A particle in a floor plan of eleven rectangles

· · · A ·
B C D E F
G H I J ·
K · · · ·

The columns are 1, 1, 1, 1 and 2 wide, and the rows, from the top, 2, 2, 1 and 1 high. Bound the lowest eigenvalue λ of the continuum −∇² in the lettered region, with ψ = 0 on its walls. Which shared edges matter most to the lower bound?

Bounds are rounded outwards (lower ones down, upper ones up). Gaps and losses come from the printed bounds.

Enlarging the region lowers λ, so the enclosing 6×6 box gives λ ≥ π²(1/36 + 1/36) ≥ 0.5483. Rounding it into a disc of the same area 19 also lowers it (Faber–Krahn), so λ ≥ 2.4048²π/19 ≥ 0.9562. Along a wall-to-wall chord of length ℓ, the kinetic energy is at least π²/ℓ² per unit probability. Summed over the axis-parallel chords through a point, 1/ℓ² is 1/36 + 1/25 = 61/900 in E; 1/36 + 1/16 = 13/144 in B; 1/25 + 1/16 = 41/400 in J; 1/16 + 1/16 = 1/8 in G; 1/36 + 1/9 = 5/36 in C and D; 1/16 + 1/9 = 25/144 in H and I; and no less in A, F and K. So λ ≥ 61π²/900 ≥ 0.6689.

The inscribed 4×3 rectangle BCDEGHIJ gives λ ≤ 25π²/144 ≤ 1.714. A better trial state mixes the normalized ground states of two rectangles, each extended by zero: u₁ on BCDEGHIJ (4×3, level 1.714) and u₂ on BCDEF (6×2, level 2.742). Where they overlap, (∫uᵢuⱼ, ∫∇uᵢ·∇uⱼ) is (0.656, 0.900) for u₁u₂. These are rounded to the safe side, and ψ = 5u₁ + u₂ has ∫ψ² ≥ 32.56 and ∫|∇ψ|² ≤ 54.592, so λ ≤ 1.677.

Hersch's method gives each shared edge its own number p, and adds p∫ψ² over that edge to the energy on one side and −p∫ψ² on the other, which changes nothing in total. Each rectangle then separates into intervals with these Robin coefficients at their ends (∞ at walls), and λ is at least the lowest rectangle's level. The table gives each interval's two coefficients and its ground state, with rounded constants and coordinates measured within the rectangle, and adds up the exact levels, each rounded down.

rectangle | x ends: ground state | y ends: ground state | level ≥
A | (∞, ∞): sin(πx) | (−2.89, ∞): sinh(2.89(2−y)) | 9.869 − 8.352 = 1.517
B | (∞, −0.84): sin(0.682x) | (0.54, ∞): sin(1.03(2−y)) | 0.464 + 1.055 = 1.519
C | (0.84, −0.17): cos(0.655x − 0.91) | (0.56, ∞): sin(1.03(2−y)) | 0.428 + 1.068 = 1.496
D | (0.17, 0.2): cos(0.599x − 0.28) | (0.67, ∞): sin(1.07(2−y)) | 0.358 + 1.136 = 1.494
E | (−0.2, 1.02): cos(0.693x + 0.28) | (1, 2.89): sin(1.01(2−y) + 0.34) | 0.480 + 1.016 = 1.496
F | (−1.02, ∞): sinh(0.980(2−x)) | (∞, ∞): sin(πy/2) | −0.962 + 2.467 = 1.505
G | (∞, −0.62): sin(1.03x) | (2.91, −0.54): sin(0.663y + 0.22) | 1.057 + 0.440 = 1.497
H | (0.62, −0.17): cos(0.547x − 0.85) | (∞, −0.56): sin(1.10y) | 0.298 + 1.209 = 1.507
I | (0.17, 0.44): cos(0.752x − 0.22) | (∞, −0.67): sin(0.963y) | 0.565 + 0.927 = 1.492
J | (−0.44, ∞): sin(1.23(1−x)) | (∞, −1): y | 1.503
K | (∞, ∞): sin(πx) | (∞, −2.91): sinh(2.89y) | 9.869 − 8.365 = 1.504

Hence λ ≥ 1.492, set by I. Subdividing tightens this. Each row below uses the optimal p on its grid for the lower bound, and Rayleigh–Ritz with piecewise biquadratic functions for the upper one. Graded parts grow as 1:3:5:… from both ends.

parts per side | numbers p | functions | lower | upper | gap/upper | time
1 | 13 | 27 | 1.498 | 1.582 | 5.3% | 10 ms
2 equal | 70 | 141 | 1.516 | 1.566 | 3.2% | 20 ms
4 equal | 316 | 633 | 1.536 | 1.560 | 1.5% | 40 ms
8 equal | 1336 | 2673 | 1.546 | 1.558 | 0.77% | 0.1 s
8 graded | 1336 | 2673 | 1.5518 | 1.5569 | 0.33% | 0.1 s
16 graded | 5488 | 10977 | 1.5551 | 1.5566 | 0.096% | 0.7 s

The certificate's 1.492 closes 89% of the gap between Faber–Krahn's 0.9562 and the upper bound 1.5566.

The undivided rectangles give 1.498 with optimal p. Here one edge at a time is held at p = 0, a plain Neumann cut, and the others are re-optimized.

edge | size of its best p | λ ≥ | loss
E–F | 1.02 | 1.276 | 0.222
A–E | 2.89 | 1.307 | 0.191
B–C | 0.85 | 1.335 | 0.163
D–I | 0.66 | 1.375 | 0.123
E–J | 1.01 | 1.387 | 0.111
C–H | 0.57 | 1.427 | 0.071
D–E | 0.20 | 1.448 | 0.050
C–D | 0.17 | 1.460 | 0.038
G–K | 2.91 | 1.478 | 0.020
G–H | 0.62 | 1.480 | 0.018
I–J | 0.43 | 1.485 | 0.013
B–G | 0.54 | 1.488 | 0.010
H–I | 0.17 | 1.495 | 0.003

The largest p, 2.91 at G–K, isn't the most needed: its two rectangles hold 1.4% of the best trial state, and those of E–F hold 21%.